Certifying the spin gap of an acyclic C₁₁H₁₃ non-Kekulé triradical in the Hubbard model

The molecule is C₁₁H₁₃, with the SMILES [CH2]C(=C)C=C([CH2])C(=C)C([CH2])=C. Its 11 carbons, numbered in that order, have one π orbital each, and the 10 bonds are 1–2–3, 4–5–6, 7–8, 9–10, 2–4, 5–7, 7–9 and 9–11. The Hamiltonian is H = −t Σ hᵢⱼ + U Σ nᵢ↑nᵢ↓, where hᵢⱼ = Σσ (c†ᵢσ cⱼσ + h.c.) hops along a bond. Here t = 1 and U = 2, so energies are in units of t.

For 11 π electrons in this finite lattice model, E(S) is the lowest energy with total spin S. Which spin lies lowest, and by how much?

Bounds are rounded outwards (lower ones down, upper ones up). Gaps and ratios come from the rounded numbers.

The Hückel levels are ±2.1968, ±1.7755, ±1.2706, ±0.6381 and 0 (three times), so 11 free electrons leave an open shell, with three in the three orbitals at 0. That level is spanned by |1⟩ − |3⟩, |1⟩ − |4⟩ + |6⟩ and |10⟩ − |11⟩. Atoms 1, 3, 4, 6, 7, 10 and 11 form one sublattice, against four in the other, so Lieb's theorem gives S = 3/2, but not the size of the gap. The table has the first four of the six possible spins.

S | multiplets | free electrons | E(S) ≤ (Lanczos vector)
1/2 | 104,544 | −11.76 | −7.8582
3/2 | 81,675 | −11.76 | −7.8676
5/2 | 24,200 | −10.49 | −7.1153
7/2 | 2,904 | −7.94 | −5.3584

The trial states suggest Δ = E(1/2) − E(3/2) ≈ 0.0094, but a positive lower bound on Δ needs a lower bound on E(1/2) above −7.8676. We minimize ⟨H⟩ over moments for which ⟨A†B⟩ is a positive semidefinite matrix, and verify the dual solution in interval arithmetic. The sector enters as ⟨A†Z⟩ = 0 for Z = Σnᵢ − 11 and the total Sᶻ − S and S⁺, which annihilate a multiplet's top state. Moments are averaged over particle–hole conjugation and the four permutations of the atoms that preserve H. Rung 0 draws A and B from 1, cᵢσ, nᵢ, nᵢ↑nᵢ↓, cᵢ↑cᵢ↓ and the spins Sᵢ, and each later rung adds a family, all together with adjoints, spin-rotated images and i ↔ j.

rung | added | moments | seconds | E(1/2) ≥ | E(3/2) ≥ | Δ ≥ | Δ ≤
0 | – | 320 and 320 | 0.3 | −11.7621 | −11.7621 | −3.8945 | 3.9039
1 | nᵢ↓cᵢ↑ on the 11 atoms | 432 and 432 | 0.3 | −8.5103 | −8.1912 | −0.6427 | 0.3330
2 | Sᶻᵢcⱼ↑ + S⁻ᵢcⱼ↓ on the 10 bonds | 793 and 793 | 1.9 | −8.0816 | −7.9726 | −0.2140 | 0.1144
3 | Sᶻᵢcₖ↑ + S⁻ᵢcₖ↓ on the 13 pairs i, k two bonds apart | 1552 and 1552 | 7.9 | −7.9473 | −7.9245 | −0.0797 | 0.0663
4 | nᵢcⱼ↑ on the 10 bonds | 2270 and 2270 | 23 | −7.9416 | −7.9183 | −0.0740 | 0.0601
5 | c†ᵢσ cⱼσ′ and cᵢσ cⱼσ′ on the 10 bonds | 2637 and 2637 | 32 | −7.9404 | −7.9161 | −0.0728 | 0.0579
6 | c†ⱼ↓cᵢ↑cᵢ↓ on the 10 bonds | 3476 and 3476 | 59 | −7.9240 | −7.9005 | −0.0564 | 0.0423

No rung proves Δ > 0: the last leaves 0.0658 between the bounds on E(1/2), which is 7.0 times the expected gap. The differences of each rung's two lower bounds, −0.3191, −0.1090, −0.0228, −0.0233, −0.0243 and −0.0235 from rung 1 on, are only estimates, and rungs 1, 2, 3, 4, 5 and 6 have the sign opposite to the trial states'.

Fixing Sᶻ = 1/2 alone could never prove this order, since the quartet has such a component too. At rung 3 the bound with no condition on the spin is −7.9647, against −7.9473 for S = 1/2.

Some uncertified moments at rung 6, beside the symmetry-averaged trial states', are:

moment | S = 1/2, optimum | S = 1/2, trial | S = 3/2, optimum | S = 3/2, trial
⟨Sᶻ₁⟩ | 0.246 | 0.222 | 0.339 | 0.343
⟨Sᶻ₂⟩ | −0.057 | −0.058 | −0.082 | −0.088
⟨Sᶻ₄⟩ | 0.138 | 0.169 | 0.234 | 0.246
⟨Sᶻ₅⟩ | −0.034 | −0.044 | −0.061 | −0.069
⟨Sᶻ₆⟩ | 0.135 | 0.164 | 0.236 | 0.244
⟨Sᶻ₇⟩ | 0.006 | 0.007 | 0.038 | 0.040
⟨Sᶻ₈⟩ | −0.011 | −0.015 | −0.057 | −0.076
⟨Sᶻ₉⟩ | 0.020 | 0.020 | −0.067 | −0.070
⟨h₁₂⟩ | 1.118 | 1.130 | 1.124 | 1.130
⟨h₂₄⟩ | 0.969 | 0.942 | 0.953 | 0.941
⟨h₄₅⟩ | 1.069 | 1.049 | 1.056 | 1.052
⟨h₅₆⟩ | 1.288 | 1.325 | 1.295 | 1.315
⟨h₅₇⟩ | 0.743 | 0.701 | 0.744 | 0.716
⟨h₇₈⟩ | 1.526 | 1.568 | 1.516 | 1.547
⟨h₇₉⟩ | 0.720 | 0.684 | 0.720 | 0.699
⟨h₉,₁₀⟩ | 1.205 | 1.216 | 1.205 | 1.212
electrons per orbital at −1.2706 | 1.919 | 1.911 | 1.917 | 1.915
electrons per orbital at −0.6381 | 1.837 | 1.861 | 1.823 | 1.844
electrons per orbital at 0.0000 | 1.000 | 1.000 | 1.000 | 1.000
electrons per orbital at 0.6381 | 0.163 | 0.139 | 0.177 | 0.156
electrons per orbital at 1.2706 | 0.081 | 0.089 | 0.083 | 0.085

For other values of U the first rungs give these lower bounds on Δ.

U | E(3/2) ≤ | E(1/2) ≤ | difference | rung 1 | rung 2 | rung 3 | rung 4
1 | −9.607 | −9.605 | 0.002 | −0.345 | −0.108 | −0.041 | −0.038
4 | −5.451 | −5.431 | 0.020 | −0.998 | −0.343 | −0.123 | −0.114
8 | −3.142 | −3.124 | 0.018 | −1.029 | −0.323 | −0.093 | −0.085
16 | −1.640 | −1.629 | 0.011 | −0.704 | −0.190 | −0.034 | −0.031